Raising a lower bound a few operators at a time: one C–Cl σ bond and two unpaired electrons of the triplet C[C]Cl

The triplet C₂H₃Cl (SMILES C[C]Cl, with its heavy atoms numbered from the left). Bond lengths in Å: C2–Cl 1.65. We keep 4 electrons in 4 localized ROHF/6-31G orbitals of the triplet, and freeze the other 28. Filled in the mean field: 1 = σ(C2–Cl). Half filled: 2 = sp(C2), 3 = p(C2). Empty: 4 = σ*(C2–Cl).

Let a_p and b_p remove an up and a down electron from orbital p, and E_pq = a_p†a_q + b_p†b_q. Then H = Σ h_pq E_pq + ½ Σ (pq|rs) (E_pq E_rs − δ_qr E_ps) is defined by these rounded integrals, with h_pq = h_qp and (pq|rs) = (qp|rs) = (rs|pq). Any others are set to zero. That can drop small repulsion integrals, apart from their mean field, which we add to h. With that and the rounding, this H is only a model of the active space. Energies are in millihartree.
h11 = −2397, h22 = −1757, h33 = −1697, h44 = −1474, h12 = −77, h14 = −221, h24 = −14
(11|11) = 646, (11|22) = 432, (11|33) = 445, (11|44) = 562, (22|22) = 590, (22|33) = 493, (22|44) = 451, (33|33) = 543, (33|44) = 463, (44|44) = 551
(12|12) = 33, (13|13) = 30, (14|14) = 128, (23|23) = 46, (24|24) = 38, (34|34) = 28
(11|12) = −11, (11|14) = 29, (11|24) = 38, (22|12) = 56, (22|14) = 97, (22|24) = −23, (33|12) = 32, (33|14) = 110, (33|24) = −19, (44|12) = −5, (44|14) = 59, (44|24) = 10
(12|14) = 34, (12|24) = 5, (13|23) = 22, (13|34) = 25, (14|24) = −25, (23|34) = 10

E₀ is the lowest energy of this finite-basis H for 4 electrons with total spin 1. ⟨H⟩ is linear in the moments γ_pq = ⟨E_pq⟩ and Γ(pq|rs) = ⟨E_pq E_rs⟩ − δ_qr γ_ps, the spin-free one- and two-electron reduced density matrices (RDMs). As H is real, we can take the state to be real, with γ_pq = γ_qp and Γ(pq|rs) = Γ(rs|pq) = Γ(qp|sr). Minimizing ⟨H⟩ over all values of the moments that meet a chosen set of necessary conditions is a semidefinite program, and gives a lower bound (the variational 2-RDM method, or bootstrap).

Our operators are the excitations E_pq, the triplet excitations M_pq = √6 b_p†a_q, the singlet pairs S_pq = b_q a_p + b_p a_q, the triplet pairs T_pq = √6 a_q a_p, the hole pairs S† and T†, and c_p = √2 a_p and c†. The square roots only clear fractions. Averaging a state over all directions of its spin leaves γ and Γ unchanged, so we always do so, for trial states too. Then γ and Γ determine the averages of our operators' products. Normal ordering gives
⟨E_pq†E_rs⟩ = δ_pr γ_qs + Γ(qp|rs)
⟨M_pq†M_rs⟩ = 3δ_pr γ_qs − Γ(qp|rs) − 2Γ(qs|rp)
⟨S_pq†S_rs⟩ = Γ(pr|qs) + Γ(ps|qr)
⟨T_pq†T_rs⟩ = Γ(pr|qs) − Γ(ps|qr)
For holes, add 2δ_pq w_rs + 2δ_rs w_pq − δ_ps w_rq − δ_rq w_ps to each Γ(pq|rs), where w = δ − γ.

The N-representability conditions that we impose are:
- Sum rules, two for the number of electrons and one for the total spin: R = Σ γ_pp − 4, R_pq = Σ_r Γ(pq|rr) − 3γ_pq and V = Σ Γ(pq|qp) + 4 are zero.
- Box bounds: 0 ≤ γ_pp ≤ 2, 0 ≤ Γ(pp|qq) ≤ 4, and any other γ is within ±1 and Γ within ±2.
- ⟨A†A⟩ ≥ 0 for each single operator A above.
- The square O†O has ⟨O†O⟩ ≥ 0 for every real combination O of the operators in a chosen basis, so that their moment matrix ⟨A†B⟩ is positive semidefinite. It has a block for each type of operator, and the constant 1 counts as type E. Complete blocks give the P (S, T), Q (S†, T†) and G (E, M) conditions.

This H is small enough to diagonalize, so we do that first. To make a trial state, we take the main kets of the exact lowest state, and optimize and round their amplitudes. This trial state, which we don't normalize, gives an upper bound. In its kets, pq creates the singlet pair a_p†b_q† + a_q†b_p†, pp creates a_p†b_p†, and a lone p creates a_p†.
ψ = 200|11 2 3⟩ − 14|44 2 3⟩ − 7|13 2 4⟩ − 5|22 3 4⟩ − 4|44 1 3⟩ − 3|14 2 3⟩
Its energy is U ≈ −5475.955, and its correlation energy, counted from its first ket, is 12.0. The orbitals hold 1.99, 1.00, 1.00 and 0.01 electrons. By the gap we mean U minus the lower bound, and by a gain or loss a rise or fall of the lower bound. We also solve with complete blocks beforehand, and use that bound and E₀ to judge our progress and decide when to stop.

We start from an empty basis, and add 21 operators by a quick search that, after each solve, takes the candidate with the highest estimated gain per operator. That gives this basis:
Complete blocks: M
Block S: S22, S33, S44
Block S†: S12†, S22†
The bound is then −5508.8.

At each step we look for single operators or small groups that would rule out the current minimizer, and shortlist them, mainly by cheap estimates that use ψ. We try each candidate by solving again, and keep the one that raises the bound most per operator. Those that we show or work through are picked afterwards: the winner, and a sample that favours large gains and violations. Choices are made before rounding, and ties or very near ties are broken arbitrarily. Gains, losses and computed bounds follow from the rounded gaps, so a very small gain or loss shows as zero. Moments, matrix entries, weights and other diagnostics are each rounded from unrounded values, so they can disagree in the last digits, or show as zero when small. Numbers are computed in floating point unless they are called proved. Proved bounds are rounded outwards, and the windows between them come from the printed numbers, as do percentages. By the minimizer we mean the optimal moments, taken near their analytic centre if they aren't unique.

The dual solution is a certificate: it writes ⟨H⟩ as the bound plus nonnegative terms, such as weighted squares. A term's slack is its value in ψ, so the slacks add up to the gap and show where the bound, or ψ, falls short. In a tight certificate, an operator's square can therefore have a large weight only if the operator nearly annihilates ψ. A certificate's split into squares isn't unique, so squares that we quote in different places can come from different splits.

Step 1. The gap is 32.8. We try 22 candidates, and show 10.
Terms with most slack, taking at most one from each block: the square of M14 + 0.9 M12 + 0.36 M11 − 0.3 M33 + … with weight 49 has 18.
(a) The minimizer has Γ(11|11) = 1.81 (1.98 in ψ) and Γ(12|12) = −0.12 (0.00 in ψ; coefficient 33 in ⟨H⟩, counting every term with this moment). For A = S11†, B = S22†, C = S33† and D = S44†,
⟨A†A⟩ = 4 − 4γ11 + 2Γ(11|11) = 0
⟨A†B⟩ = 2Γ(12|12) = −0.23, ⟨B†B⟩ = 4 − 4γ22 + 2Γ(22|22) = 0.08
⟨A†C⟩ = 2Γ(13|13) = −0.25, ⟨B†C⟩ = 2Γ(23|23) = −0.15, ⟨C†C⟩ = 4 − 4γ33 + 2Γ(33|33) = 0.43
⟨A†D⟩ = 2Γ(14|14) = −0.63, ⟨B†D⟩ = 2Γ(24|24) = −0.18, ⟨C†D⟩ = 2Γ(34|34) = 0.06, ⟨D†D⟩ = 4 − 4γ44 + 2Γ(44|44) = 3.69
So O = A + 0.7B + 0.4C + 0.2D has ⟨O†O⟩ = −0.64, against 0.070 in ψ.
Adding S11†, S33† and S44† gains 12.2, and separately they gain 2.8, 3.3 and 0.0.
(b) The minimizer has Γ(11|24) = −0.07 (0.00 in ψ; coefficient 76 in ⟨H⟩) and γ44 = 0.09 (0.01 in ψ). For A = S14† and B = S12†,
⟨A†A⟩ = 2 − γ11 − γ44 + Γ(11|44) + Γ(14|41) = 0
⟨A†B⟩ = −γ24 + Γ(11|24) + Γ(12|41) = −0.09, ⟨B†B⟩ = 2 − γ11 − γ22 + Γ(11|22) + Γ(12|21) = 0.02
So O = A + 0.9B has ⟨O†O⟩ = −0.15, against 0.002 in ψ.
Adding S14† gains 5.8.
Gains from other candidates: E13 and E23 → 5.2; E23, E32 and E34 → 3.8; E23 and E34 → 1.9; E32 and E34 → 1.3; S11 → 3.5; S24 → 3.6; S11† → 2.8; S33† → 3.3.
We keep S14†, which puts a singlet pair into σ(C2–Cl) and σ*(C2–Cl). Since S14† puts an electron into the nearly full σ(C2–Cl), it nearly annihilates ψ, and its square averages to only 0.0006 there. The new certificate has S14† in the square of S14† + 0.51 S12† + 0.27 S22†, with weight 121.

Step 2. The gap is 27.04. We try 22 candidates, and show 10.
Slack in each block or other part of the certificate, leaving out any that rounds to zero: single operators 1.7, M 24.9, S 0.4.
(a) The minimizer has Γ(12|12) = −0.08 (0.00 in ψ; coefficient 33 in ⟨H⟩), Γ(11|11) = 1.86 (1.98 in ψ), Γ(13|13) = −0.11 (0.00 in ψ; coefficient 30 in ⟨H⟩), γ11 = 1.929, γ22 = 1.07, γ33 = 0.93, Γ(22|22) = 0.15, Γ(23|23) = −0.05 and Γ(33|33) = 0.02. For O = S11† + 0.8 S22† + 0.5 S33†,
⟨O†O⟩ = [4 − 4γ11 + 2Γ(11|11)] + 0.64[4 − 4γ22 + 2Γ(22|22)] + 0.25[4 − 4γ33 + 2Γ(33|33)] + 3.2Γ(12|12) + 2Γ(13|13) + 1.6Γ(23|23) = 0.00 + 0.01 + 0.08 − 0.26 − 0.22 − 0.08 = −0.47, against 0.023 in ψ.
Adding S11† and S33† gains 8.10, and separately they gain 2.47 and 3.68.
(b) The minimizer has Γ(12|12) = −0.082 (0.00 in ψ; coefficient 33 in ⟨H⟩). For O = S11† + 0.9 S22†,
⟨O†O⟩ = [4 − 4γ11 + 2Γ(11|11)] + 0.81[4 − 4γ22 + 2Γ(22|22)] + 3.6Γ(12|12) = 0.00 + 0.02 − 0.30 = −0.28, against 0.023 in ψ.
Adding S11† gains 2.47.
Gains from other candidates: E12 and E14 → 2.55; E13, E23 and E34 → 6.36; E13, E23 and E43 → 5.36; S11 → 3.08; S24 → 3.00; S11†, S33† and S44† → 11.86; S33† → 3.68; T12† and T14† → 1.36.
We keep S11† and S33†. Since S11† puts an electron into the nearly full σ(C2–Cl), it nearly annihilates ψ, and its square averages to only 0.022 there. The new certificate has S11† in the square of S11† − 0.45 S14† + 0.26 S22† + 0.13 S33† + …, with weight 46, and its cross terms with S11† supply 24 of the coefficient 30 of Γ(13|13) in ⟨H⟩.

Step 3. The gap is 18.94. We try 22 candidates, and show 7.
Terms with most slack: the square of M14 + 0.69 M12 + 0.38 M24 + 0.27 M11 + … with weight 67 has 8.4.
(a) The minimizer has Γ(11|11) = 1.903 (1.98 in ψ), γ11 = 1.951, γ44 = 0.05, Γ(14|14) = −0.26 and Γ(44|44) = 0.03. For O = S11† + 0.1 S44†,
⟨O†O⟩ = [4 − 4γ11 + 2Γ(11|11)] + 0.01[4 − 4γ44 + 2Γ(44|44)] + 0.4Γ(14|14) = 0.002 + 0.039 − 0.104 = −0.063, against 0.0061 in ψ.
Adding S44† gains 3.76.
(b) The minimizer has Γ(24|33) = 0.11 (0.00 in ψ; coefficient −38 in ⟨H⟩), Γ(11|24) = −0.13 (0.00 in ψ; coefficient 76 in ⟨H⟩), γ33 = 0.96, Γ(11|33) = 1.91, Γ(24|42) = −0.05 and Γ(33|33) = 0.00. For O = E24 − 0.9 E33 + 0.4 E11,
⟨O†O⟩ = [γ44 + Γ(24|42)] + 0.81[γ33 + Γ(33|33)] + 0.16[γ11 + Γ(11|11)] − 1.8Γ(24|33) + 0.8Γ(11|24) − 0.72Γ(11|33) = 0.00 + 0.78 + 0.62 − 0.20 − 0.10 − 1.38 = −0.28, against 0.018 in ψ.
Adding E11, E24 and E33 gains 1.65.
Gains from other candidates: E12 and E14 → 1.81; E13 and E23 → 4.74; S24 → 2.35; S24† → 1.58; T12† and T14† → 3.18.
We keep S44†, which puts a singlet pair into σ*(C2–Cl). To see why S11† and S44† go together, note that S11†|44 2 3⟩ = S44†|11 2 3⟩. These kets have amplitudes −14 and 200 in ψ, so they cancel in S11† + 0.07 S44†. Its square averages to 0.0025 in ψ, against 0.022 for S11† alone. The new certificate has S44† in the square of S11† − 0.18 S14† − 0.16 S12† + 0.11 S44† + …, with weight 97, and its cross terms with S44† supply 42 of the coefficient 128 of Γ(14|14) in ⟨H⟩.

Step 4. The gap is 15.18. We try 22 candidates, and show 8.
(a) The minimizer has Γ(12|41) = 0.070 (0.00 in ψ; coefficient 68 in ⟨H⟩), Γ(12|21) = −1.034 (−0.99 in ψ; coefficient 33 in ⟨H⟩), γ22 = 1.034, γ24 = −0.024, γ44 = 0.04, Γ(12|24) = −0.09, Γ(14|24) = 0.05, Γ(14|41) = 0.00 and Γ(24|42) = −0.04. For O = E12 − 0.7 E14 + 0.1 E42,
⟨O†O⟩ = [γ22 + Γ(12|21)] + 0.49[γ44 + Γ(14|41)] + 0.01[γ22 + Γ(24|42)] − 1.4[γ24 + Γ(12|41)] + 0.2Γ(12|24) − 0.14Γ(14|24) = 0.000 + 0.020 + 0.010 − 0.064 − 0.018 − 0.007 = −0.059, against 0.013 in ψ.
Adding E12, E14 and E42 gains 1.05.
(b) The minimizer has Γ(23|43) = −0.10 (0.00 in ψ; coefficient 20 in ⟨H⟩), Γ(22|44) = 0.04 and Γ(33|33) = 0.00. For O = S24 + S33,
⟨O†O⟩ = [Γ(22|44) + Γ(24|42)] + 2Γ(33|33) + 4Γ(23|43) = 0.00 + 0.00 − 0.40 = −0.40, against 0.006 in ψ.
Adding S24 gains 1.81.
(c) The minimizer has Γ(13|32) = −0.19 (0.00 in ψ; coefficient 44 in ⟨H⟩), γ33 = 0.97, Γ(13|31) = −0.97 and Γ(23|32) = −0.96. For O = E13 + E23,
⟨O†O⟩ = [γ33 + Γ(13|31)] + [γ33 + Γ(23|32)] + 2Γ(13|32) = 0.00 + 0.01 − 0.38 = −0.37, against 0.006 in ψ.
Adding E13 and E23 gains 5.72.
Gains from other candidates: E12 and E14 → 0.72; E24 and E33 → 0.20; S13† and S23† → 5.32; S24† → 1.91; T12† and T14† → 2.70.
We keep E13 and E23. The new certificate has E13 in the square of E23 + 0.77 E13, with weight 31.

Step 5. The gap is 9.46. We try 15 candidates, and show 8.
Slack by part: single operators 1.4, E 0.1, M 7.1, S 0.2, S† 0.7.
(a) The minimizer has Γ(22|24) = −0.08 (0.00 in ψ; coefficient −46 in ⟨H⟩), Γ(22|22) = 0.01, Γ(22|44) = 0.03 and Γ(24|42) = −0.03. For O = S22 + S24,
⟨O†O⟩ = 2Γ(22|22) + [Γ(22|44) + Γ(24|42)] + 4Γ(22|24) = 0.02 + 0.00 − 0.32 = −0.30, against 0.015 in ψ.
Adding S24 gains 1.47.
(b) The minimizer has Γ(34|34) = −0.013 (0.000 in ψ; coefficient 28 in ⟨H⟩), Γ(14|14) = −0.193 (−0.14 in ψ; coefficient 128 in ⟨H⟩), Γ(11|11) = 1.96, Γ(13|13) = 0.00, Γ(33|33) = 0.018 and Γ(44|44) = 0.017. For O = S44 + 0.5 S33 + 0.1 S11,
⟨O†O⟩ = 2Γ(44|44) + 0.5Γ(33|33) + 0.02Γ(11|11) + 2Γ(34|34) + 0.4Γ(14|14) + 0.2Γ(13|13) = 0.034 + 0.009 + 0.039 − 0.026 − 0.077 + 0.000 = −0.021, against 0.0052 in ψ.
Adding S11 gains 0.43.
Gains from other candidates: E32 and E34 → 2.96; E34 → 0.61; S24† → 1.24; T12 and T14 → 0.32; T14 and T24 → 0.07; T12† and T14† → 1.00.
We keep E32 and E34. The new certificate has E34 in the square of E34 + 0.17 E13 + 0.17 E23 + 0.12 E32, with weight 56, and its cross terms with E34 supply 13 of the coefficient 20 of Γ(23|34) in ⟨H⟩.

In tables, O combines the new operators, and perhaps some already in the basis, so that its square has a negative average at the minimizer.

Step 6. The gap is 6.50. We try 19 candidates, and show 8.
add | O | ⟨O†O⟩ | in ψ | gain
E14, E22, E33 | E14 − 0.7 E22 + 0.7 E33 | −0.18 | 0.011 | 0.25
E21, E24 | E24 + 0.1 E21 | −0.012 | 0.013 | 0.40
S11 | S44 + 0.4 S22 + 0.1 S11 | −0.025 | 0.0056 | 0.60
S14 | S14 − 0.6 S44 − 0.5 S22 | −0.0047 | 0.0085 | 0.09
S24 | S24 − 0.9 S22 | −0.13 | 0.001 | 0.28
S13†, S23†, S34† | S13† + 0.9 S23† + 0.2 S34† | −0.071 | 0.023 | 0.99
S24† | S11† − 0.8 S22† + 0.2 S24† + 0.1 S44† | −0.035 | 0.027 | 0.96
T12†, T14† | T14† + 0.5 T12† | −0.031 | 0.0058 | 1.25
We keep S24†, which puts a singlet pair into sp(C2) and σ*(C2–Cl). The new certificate has S24† in the square of S11† − 0.7 S14† − 0.36 S12† + 0.09 S24† + …, with weight 74, and its cross terms with S24† supply 27 of the coefficient 68 of Γ(12|14) in ⟨H⟩.

Step 7. The gap is 5.54. We try 19 candidates, and show 10.
(a) The minimizer has Γ(14|14) = −0.178 (−0.14 in ψ; coefficient 128 in ⟨H⟩), Γ(44|44) = 0.0077 (0.0105 in ψ) and Γ(11|11) = 1.97. For O = S44 + 0.1 S11,
⟨O†O⟩ = 2Γ(44|44) + 0.02Γ(11|11) + 0.4Γ(14|14) = 0.0154 + 0.0394 − 0.0712 = −0.0164, against 0.0052 in ψ.
Adding S11 gains 0.74.
(b) The minimizer has Γ(24|24) = −0.0093 (0.000 in ψ; coefficient 38 in ⟨H⟩), Γ(14|44) = 0.0021 (−0.0003 in ψ; coefficient 118 in ⟨H⟩), Γ(11|44) = 0.0001, Γ(12|42) = 0.0004, Γ(14|41) = 0.0001 and Γ(22|22) = 0.014. For O = S14 − 0.6 S44 − 0.4 S22,
⟨O†O⟩ = [Γ(11|44) + Γ(14|41)] + 0.72Γ(44|44) + 0.32Γ(22|22) − 2.4Γ(14|44) − 1.6Γ(12|42) + 0.96Γ(24|24) = 0.0002 + 0.0055 + 0.0045 − 0.0050 − 0.0006 − 0.0089 = −0.0043, against 0.0084 in ψ.
Adding S14 gains 0.09.
(c) The minimizer has Γ(34|43) = −0.026 (−0.005 in ψ; coefficient 28 in ⟨H⟩) and Γ(13|34) = −0.091 (−0.058 in ψ; coefficient 50 in ⟨H⟩). For A = E34 and B = E31,
⟨A†A⟩ = γ44 + Γ(34|43) = 0.000
⟨A†B⟩ = γ14 + Γ(13|34) = −0.087, ⟨B†B⟩ = γ11 + Γ(13|31) = 1.00
So O = A + 0.1B has ⟨O†O⟩ = −0.0074, against 0.0070 in ψ.
Adding E31 gains 0.33.
Gains from other candidates: E11, E14 and E22 → 0.14; E14, E22 and E33 → 0.09; S12 → 0.09; S24 → 0.29; S13†, S23† and S34† → 0.89; S13† and S34† → 0.07; T12† and T14† → 0.67.
We keep S11, which takes a singlet pair from σ(C2–Cl). Note that S44|44 2 3⟩ = S11|11 2 3⟩. These kets have amplitudes −14 and 200 in ψ, so they cancel in S44 + 0.07 S11. Its square averages to 0.0016 in ψ, against 0.021 for S44 alone. The new certificate has S11 in the square of S44 + 0.3 S22 + 0.18 S33 + 0.08 S11, with weight 33.

Step 8. The gap is 4.80. We try 21 candidates, and show 7.
Terms with most slack: the square of M14 + 0.1 M44 − 0.08 M11 − 0.08 M41 + … with weight 179 has 1.7; the square of S11† − 0.94 S14† − 0.59 S12† − 0.33 S22† + … with weight 55 has 0.34.
(a) The minimizer has Γ(13|32) = −0.021 (−0.002 in ψ; coefficient 44 in ⟨H⟩) and Γ(12|33) = −0.010 (0.001 in ψ; coefficient 64 in ⟨H⟩). For A = S23† and B = S13†,
⟨A†A⟩ = 2 − γ22 − γ33 + Γ(22|33) + Γ(23|32) = 0
⟨A†B⟩ = −γ12 + Γ(12|33) + Γ(13|32) = −0.031, ⟨B†B⟩ = 2 − γ11 − γ33 + Γ(11|33) + Γ(13|31) = 0.015
So O = A + 0.8B has ⟨O†O⟩ = −0.040, against 0.0034 in ψ.
Adding S13† and S23† gains 0.49, though neither helps alone.
(b) The minimizer has Γ(22|24) = 0.033 (0.002 in ψ; coefficient −46 in ⟨H⟩), Γ(22|22) = 0.001, Γ(22|44) = 0.02 and Γ(24|42) = −0.02. For O = S22 − S24,
⟨O†O⟩ = 2Γ(22|22) + [Γ(22|44) + Γ(24|42)] − 4Γ(22|24) = 0.002 + 0.000 − 0.132 = −0.130, against 0.001 in ψ.
Adding S24 gains 0.51.
Gains from other candidates: E14, E21 and E24 → 0.40; E14, E22 and E33 → 0.61; E31 → 0.18; S13†, S23† and S34† → 1.07; T12† and T14† → 0.95.
We keep S24, which takes a singlet pair from sp(C2) and σ*(C2–Cl). The new certificate has S24 in the square of S24 + 0.62 S44 + 0.08 S33 + 0.07 S11 + …, with weight 26, and its cross terms with S24 supply 8.0 of the coefficient 20 of Γ(23|43) in ⟨H⟩.

Step 9. The gap is 4.29. We try 21 candidates, and show 9.
Slack by part: single operators 0.65, E 0.39, M 2.52, S 0.21, S† 0.52.
add | O | ⟨O†O⟩ | in ψ | gain
E14, E22, E33 | E14 − 0.7 E22 + 0.7 E33 | −0.31 | 0.011 | 0.86
E14, E22, E41 | E14 − 0.1 E22 + 0.09 E41 | −0.011 | 0.011 | 0.26
E31 | E34 + 0.05 E31 | −0.0020 | 0.0049 | 0.09
S13, S34 | S34 + 0.2 S13 | −0.030 | 0.026 | 0.55
S14 | S14 − 0.8 S24 | −0.014 | 0.0020 | 0.42
S13†, S23†, S34† | S13† + 0.5 S23† + 0.2 S34† | −0.035 | 0.023 | 0.74
S13†, S34† | S13† + 0.2 S34† | −0.021 | 0.025 | 0.23
T12, T14 | T14 + 0.03 T12 | −0.0030 | 0.0075 | 0.10
T12†, T14† | T14† + 0.5 T12† | −0.025 | 0.0058 | 1.17
We keep T12† and T14†.

Step 10. The gap is 3.12. We try 15 candidates, and show 9.
Slack by part: box bounds 0.02, single operators 0.14, E 0.37, M 1.78, S 0.20, S† 0.09, T† 0.52.
Terms with most slack: the square of M14 + 0.17 M12 + 0.08 M24 − 0.08 M41 + … with weight 203 has 1.4; the square of T14† + 0.25 T12† with weight 116 has 0.5.
(a) The minimizer has Γ(11|24) = −0.029 (0.000 in ψ; coefficient 76 in ⟨H⟩) and γ44 = 0.019 (0.013 in ψ). For A = T14†, B = T12† and C = T24†,
⟨A†A⟩ = 6 − 3γ11 − 3γ44 + Γ(11|44) − Γ(14|41) = 0.002
⟨A†B⟩ = −3γ24 + Γ(11|24) − Γ(12|41) = −0.010, ⟨B†B⟩ = 6 − 3γ11 − 3γ22 + Γ(11|22) − Γ(12|21) = 0.040
⟨A†C⟩ = −3γ12 + Γ(12|44) − Γ(14|42) = −0.054, ⟨B†C⟩ = 3γ14 + Γ(12|24) − Γ(14|22) = −0.24, ⟨C†C⟩ = 6 − 3γ22 − 3γ44 + Γ(22|44) − Γ(24|42) = 2.96
So O = A + 0.5B + 0.06C has ⟨O†O⟩ = −0.0082, against 0.016 in ψ.
Adding T24† gains 0.13.
(b) The minimizer has Γ(14|33) = −0.117 (0.00 in ψ; coefficient 220 in ⟨H⟩), Γ(11|33) = 1.96, Γ(13|31) = −0.99, Γ(13|34) = −0.052, Γ(33|44) = 0.021 and Γ(34|43) = −0.018. For O = S34 + 0.2 S13,
⟨O†O⟩ = [Γ(33|44) + Γ(34|43)] + 0.04[Γ(11|33) + Γ(13|31)] + 0.4[Γ(13|34) + Γ(14|33)] = 0.003 + 0.039 − 0.068 = −0.026, against 0.026 in ψ.
Adding S13 and S34 gains 0.20, though neither helps alone.
(c) The minimizer has Γ(24|42) = −0.018 (−0.007 in ψ; coefficient 38 in ⟨H⟩) and Γ(14|42) = 0.003 (−0.001 in ψ; coefficient −50 in ⟨H⟩). For A = S14 and B = S24,
⟨A†A⟩ = Γ(11|44) + Γ(14|41) = 0
⟨A†B⟩ = Γ(12|44) + Γ(14|42) = 0.009, ⟨B†B⟩ = Γ(22|44) + Γ(24|42) = 0.003
So O = A − 0.8B has ⟨O†O⟩ = −0.012, against 0.0020 in ψ.
Adding S14 gains 0.20.
Gains from other candidates: E14, E22 and E33 → 0.29; E31 → 0.04; E43 → 0.04; S13† and S23† → 0.11; S13†, S23† and S34† → 0.47; S13† and S34† → 0.26.
We keep S14, which takes a singlet pair from σ(C2–Cl) and σ*(C2–Cl). The new certificate has S14 in the square of S14 − 0.09 S24 + …, with weight 201, and its cross terms with S14 supply −36 of the coefficient −50 of Γ(14|42) in ⟨H⟩.

Step 11. The gap is 2.921. We try 18 candidates, and show 9.
(a) The minimizer has Γ(12|24) = −0.13 (−0.02 in ψ; coefficient 10 in ⟨H⟩), Γ(24|42) = −0.018 (−0.007 in ψ; coefficient 38 in ⟨H⟩), Γ(14|42) = −0.013 (−0.001 in ψ; coefficient −50 in ⟨H⟩), γ11 = 1.98, γ14 = 0.00, γ44 = 0.018, Γ(12|14) = −0.03, Γ(12|21) = −1.00 and Γ(14|41) = 0.00. For O = E24 + 0.4 E14 + 0.1 E21,
⟨O†O⟩ = [γ44 + Γ(24|42)] + 0.16[γ44 + Γ(14|41)] + 0.01[γ11 + Γ(12|21)] + 0.8Γ(14|42) + 0.2[γ14 + Γ(12|24)] + 0.08Γ(12|14) = 0.000 + 0.003 + 0.010 − 0.010 − 0.026 − 0.002 = −0.025, against 0.011 in ψ.
Adding E14, E21 and E24 gains 0.258, though none of them helps alone.
(b) The minimizer has Γ(14|33) = −0.13 (0.00 in ψ; coefficient 220 in ⟨H⟩), Γ(14|22) = 0.14 (0.00 in ψ; coefficient 194 in ⟨H⟩), γ22 = 1.00, γ33 = 1.00, Γ(22|22) = 0.01, Γ(22|33) = 0.99 and Γ(33|33) = 0.02. For O = E14 − 0.7 E22 + 0.7 E33,
⟨O†O⟩ = [γ44 + Γ(14|41)] + 0.49[γ22 + Γ(22|22)] + 0.49[γ33 + Γ(33|33)] − 1.4Γ(14|22) + 1.4Γ(14|33) − 0.98Γ(22|33) = 0.02 + 0.49 + 0.50 − 0.20 − 0.18 − 0.97 = −0.34, against 0.011 in ψ.
Adding E14, E22 and E33 gains 0.370, though none of them helps alone.
(c) The minimizer has γ12 = 0.013 (0.001 in ψ; coefficient −154 in ⟨H⟩) and Γ(22|33) = 0.985 (1.000 in ψ). For A = S23† and B = S13†,
⟨A†A⟩ = 2 − γ22 − γ33 + Γ(22|33) + Γ(23|32) = 0
⟨A†B⟩ = −γ12 + Γ(12|33) + Γ(13|32) = −0.021, ⟨B†B⟩ = 2 − γ11 − γ33 + Γ(11|33) + Γ(13|31) = 0.006
So O = A + 0.9B has ⟨O†O⟩ = −0.033, against 0.0044 in ψ.
Adding S13† and S23† gains 0.377, though neither helps alone.
Gains from other candidates: E14 and E24 → 0.061; E21 and E24 → 0.113; S12 → 0.160; S13 and S34 → 0.268; S13†, S23† and S34† → 0.827; T14 and T24 → 0.309.
We keep S13†, S23† and S34†. Note that S13†|13 2 4⟩ = 2 S34†|11 2 3⟩ and S13†|14 2 3⟩ = −S34†|11 2 3⟩. In ψ, |13 2 4⟩, |14 2 3⟩ and |11 2 3⟩ have amplitudes −7, −3 and 200, so they cancel in S13† + 0.055 S34†. Its square averages to 0.0051 in ψ, against 0.0085 for S13† alone. The new certificate has S34† in the square of S13† + 0.73 S23† + 0.11 S34†, with weight 26, and its cross terms with S34† supply 4.2 of the coefficient 20 of Γ(23|34) in ⟨H⟩.

Step 12. The gap is 2.094. We try 15 candidates, and show 8.
(a) The minimizer has Γ(34|43) = −0.013 (−0.005 in ψ; coefficient 28 in ⟨H⟩), Γ(14|33) = −0.029 (0.005 in ψ; coefficient 220 in ⟨H⟩), Γ(13|34) = −0.084 (−0.058 in ψ; coefficient 50 in ⟨H⟩), Γ(11|33) = 1.99, Γ(13|31) = −0.99 and Γ(33|44) = 0.013. For O = S34 + 0.1 S13,
⟨O†O⟩ = [Γ(33|44) + Γ(34|43)] + 0.01[Γ(11|33) + Γ(13|31)] + 0.2[Γ(13|34) + Γ(14|33)] = 0.0000 + 0.0100 − 0.0226 = −0.0126, against 0.0070 in ψ.
Adding S13 and S34 gains 0.086, though neither helps alone.
(b) The minimizer has Γ(24|33) = −0.020 (0.001 in ψ; coefficient −38 in ⟨H⟩) and Γ(34|43) = −0.013 (−0.005 in ψ; coefficient 28 in ⟨H⟩). For A = S34, B = S23 and C = S13,
⟨A†A⟩ = Γ(33|44) + Γ(34|43) = 0
⟨A†B⟩ = Γ(23|34) + Γ(24|33) = −0.008, ⟨B†B⟩ = Γ(22|33) + Γ(23|32) = 0.00
⟨A†C⟩ = Γ(13|34) + Γ(14|33) = −0.11, ⟨B†C⟩ = Γ(12|33) + Γ(13|32) = 0.00, ⟨C†C⟩ = Γ(11|33) + Γ(13|31) = 0.99
So O = A + 0.5B + 0.1C has ⟨O†O⟩ = −0.020, against 0.010 in ψ.
Adding S13, S23 and S34 gains 0.258, though none of them helps alone.
(c) The minimizer has γ24 = −0.018 (0.001 in ψ; coefficient −28 in ⟨H⟩) and Γ(34|43) = −0.013 (−0.005 in ψ; coefficient 28 in ⟨H⟩). For A = E34, B = E32 and C = E31,
⟨A†A⟩ = γ44 + Γ(34|43) = 0.0044
⟨A†B⟩ = γ24 + Γ(23|34) = −0.0065, ⟨B†B⟩ = γ22 + Γ(23|32) = 0.010
⟨A†C⟩ = γ14 + Γ(13|34) = −0.080, ⟨B†C⟩ = γ12 + Γ(13|32) = −0.003, ⟨C†C⟩ = γ11 + Γ(13|31) = 0.99
So O = A + 0.4B + 0.1C has ⟨O†O⟩ = −0.0055, against 0.0091 in ψ.
Adding E31 gains 0.071.
Gains from other candidates: E14, E21 and E24 → 0.060; E14, E22 and E33 → 0.011; S12 → 0.064; S23 and S34 → 0.072; T14 and T24 → 0.069.
We keep S13, S23 and S34. Note that S34|13 2 4⟩ = S13|11 2 3⟩ and S34|14 2 3⟩ = S13|11 2 3⟩. In ψ, |13 2 4⟩, |14 2 3⟩ and |11 2 3⟩ have amplitudes −7, −3 and 200, so they cancel in S34 + 0.05 S13. Its square averages to 0.0049 in ψ, against 0.0077 for S34 alone. The new certificate has S13 in the square of S34 + 0.55 S23 + 0.1 S13, with weight 16.

Step 13. The gap is 1.836. We try 10 candidates, and show 6.
Terms with most slack: the square of M14 + 0.09 M44 − 0.07 M41 − 0.05 M33 + … with weight 217 has 0.69; the square of T14† + 0.19 T12† with weight 121 has 0.54.
add | O | ⟨O†O⟩ | in ψ | gain
E14, E21, E24 | E24 + 0.4 E14 + 0.07 E21 | −0.0042 | 0.0080 | 0.002
E14, E22, E33 | E14 − 0.9 E22 + 0.9 E33 | −0.017 | 0.012 | 0.000
S12 | S44 + 0.3 S22 + 0.07 S11 − 0.06 S12 | −0.0029 | 0.00066 | 0.096
T12, T14 | T14 + 0.02 T12 | −0.0015 | 0.0060 | 0.026
T12, T14, T24 | T14 − 0.3 T24 + 0.01 T12 | −0.0047 | 0.0051 | 0.084
T14, T24 | T14 − 0.3 T24 | −0.0042 | 0.0046 | 0.054
We keep S12, which takes a singlet pair from σ(C2–Cl) and sp(C2). The new certificate has S12 in the square of S14 − 0.33 S44 − 0.18 S22 + 0.03 S12 + …, with weight 106.

Step 14. The gap is 1.740. We try 6 candidates, and show 5.
Slack by part: M 0.60, S 0.39, S† 0.13, T† 0.62.
Gains from some candidates: E31 → 0.015; T12 and T14 → 0.001; T12, T14 and T24 → 0.024; T14 and T24 → 0.013; T24† → 0.013.
A larger group can help where its members can't. So when progress is slow, we may also add many of a block's operators at once, and repeatedly drop those that the certificate needs least. Of the groups along the way that are small enough for one step (never over 14) and keep over 15% of the gain that the pruning starts with, we take the one that gains most per operator. Blocks that are hardly violated or lack fewer than four operators are left out. A dash means that the operators added gain too little to be worth pruning, or that pruning left no such group.
block | lowest eigenvalue if complete | missing operators | gain from all | group left by pruning | its gain | per operator
E | −0.0085 | 13 | 0.544 | 1, E11, E12, E24, E44 | 0.432 | 0.086
T | −0.0025 | 6 | 0.024 | – | – | –
T† | −0.00035 | 4 | 0.013 | – | – | –
We keep the constant, E11, E12, E24 and E44.

With 26 operators added, the bound is −5477.263 and the gap is 1.308. We stop here, because little is left to gain in this way.

Gains from completing one block: E → 0.112; T → 0.000; T† → 0.000.
Completing every block, which gives all of P, Q and G, would leave a gap of 1.196. Adding the T1 and T2 conditions as well, ⟨O†O + OO†⟩ ≥ 0 for every cubic O, would leave 0.155.

To see which of the first 13 choices still matter, we take each out of the final basis in turn:
operators | gain when added | loss if removed now
S14† | 5.8 | 0.601
S11†, S33† | 8.10 | 4.61
S44† | 3.76 | 0.140
E13, E23 | 5.72 | 0.014
E32, E34 | 2.96 | 0.011
S24† | 0.96 | 0.106
S11 | 0.74 | 0.271
S24 | 0.51 | 0.252
T12†, T14† | 1.17 | 0.055
S14 | 0.20 | 0.238
S13†, S23†, S34† | 0.827 | 0.189
S13, S23, S34 | 0.258 | 0.150
S12 | 0.096 | 0.024

For a proof in whole numbers, we take the conditions that we chose, and leave out operators or split blocks wherever that loses little. We then search for whole numbers near their sum-of-squares certificate for 100⟨H⟩, by lattice reduction and simulated annealing, having found nothing good enough for 20⟨H⟩ or 40⟨H⟩. Each Gram matrix Z below is given by its lower triangle. It is positive semidefinite, since in Gaussian elimination every pivot is positive, and so Σ Z_AB ⟨A†B⟩ ≥ 0.

1: 37265
E11: −18694 9378
E44: −17572 8815 8301
E24: −5551 2786 2611 916
E12: 4372 −2193 −2068 −651 573
Pivots: 37265, 0.15, 15, 74, 57

M14: 25570
M24: −2952 356
M12: 2286 −267 245
M41: −1944 225 −175 148
M33: −1212 139 −108 92 58
M21: −777 89 −70 59 37 24
M42: 593 −68 52 −45 −28 −18 14
M22: −302 36 −28 23 14 9 −7 4
Pivots: 25570, 15, 40, 0.15, 0.42, 0.30, 0.13, 0.11

S14: 12383
S24: −5587 2955
S44: −1592 690 1293
S33: −745 417 657 875
S22: −970 358 821 346 568
S11: −273 130 127 66 79 14
Pivots: 12383, 434, 1086, 520, 31, 0.02

S34: 1893
S23: 1161 1541
S13: 126 84 9
Pivots: 1893, 829, 0.56

S14†: 31702
S22†: 1118 3233
S12†: 7230 2236 3107
S11†: −3087 641 11 2110
S33†: 1995 804 1100 684 673
S24†: 90 41 83 142 83 15
S44†: −268 27 −23 157 43 10 12
Pivots: 31702, 3194, 229, 1361, 39, 0.40, 0.10

S23†: 2831
S13†: 1974 2707
S34†: 61 134 8
Pivots: 2831, 1331, 0.40

T14†: 5851
T12†: 1485 395
Pivots: 5851, 18

Single squares, with |O|² = O†O: 615|E34|² + 1552|M44|²
Sum rules: −91880 R + 18532 R11 + 2142 R12 + 19240 R14 + 21704 R22 − 6022 R24 + 23252 R33 + 21117 R44 + 142 V
Subtract the averages of all these from 100⟨H⟩. For example, these coefficients of 100⟨H⟩ split as follows:
γ14: −44200 = 534 (M) + 12986 (S†) − 57720 (sum rules)
Γ(12|21): 3300 = 573 (E) − 269 (M) + 3107 (S†) − 395 (T†) + 284 (sum rules)
Γ(13|31): 3000 = 9 (S) + 2707 (S†) + 284 (sum rules)
Γ(13|34): 5000 = 4480 (M) + 252 (S) + 268 (S†)
Γ(14|14): 12800 = 11664 (M) + 508 (S) + 628 (S†)
Γ(23|32): 4600 = −56 (M) + 1541 (S) + 2831 (S†) + 284 (sum rules)
The remainder is −547681 − 36γ11 + 35γ44 + 421Γ(11|44) + 64Γ(22|22) + 49Γ(22|44) + 834Γ(33|33) + 30Γ(33|44) + 36Γ(44|44), which by the box bounds is at least −547753.
So E₀ ≥ −547753/100. The computed bound was −5477.263, so this shorter proof gives up 0.267.

With the trial state, we have proved −5477.530 ≤ E₀ ≤ −5475.955, a window of 1.575, or 13% of ψ's correlation energy. Our earlier diagonalization gave E₀ ≈ −5476.091, so the lower bound is off by 1.439 and the upper by 0.136.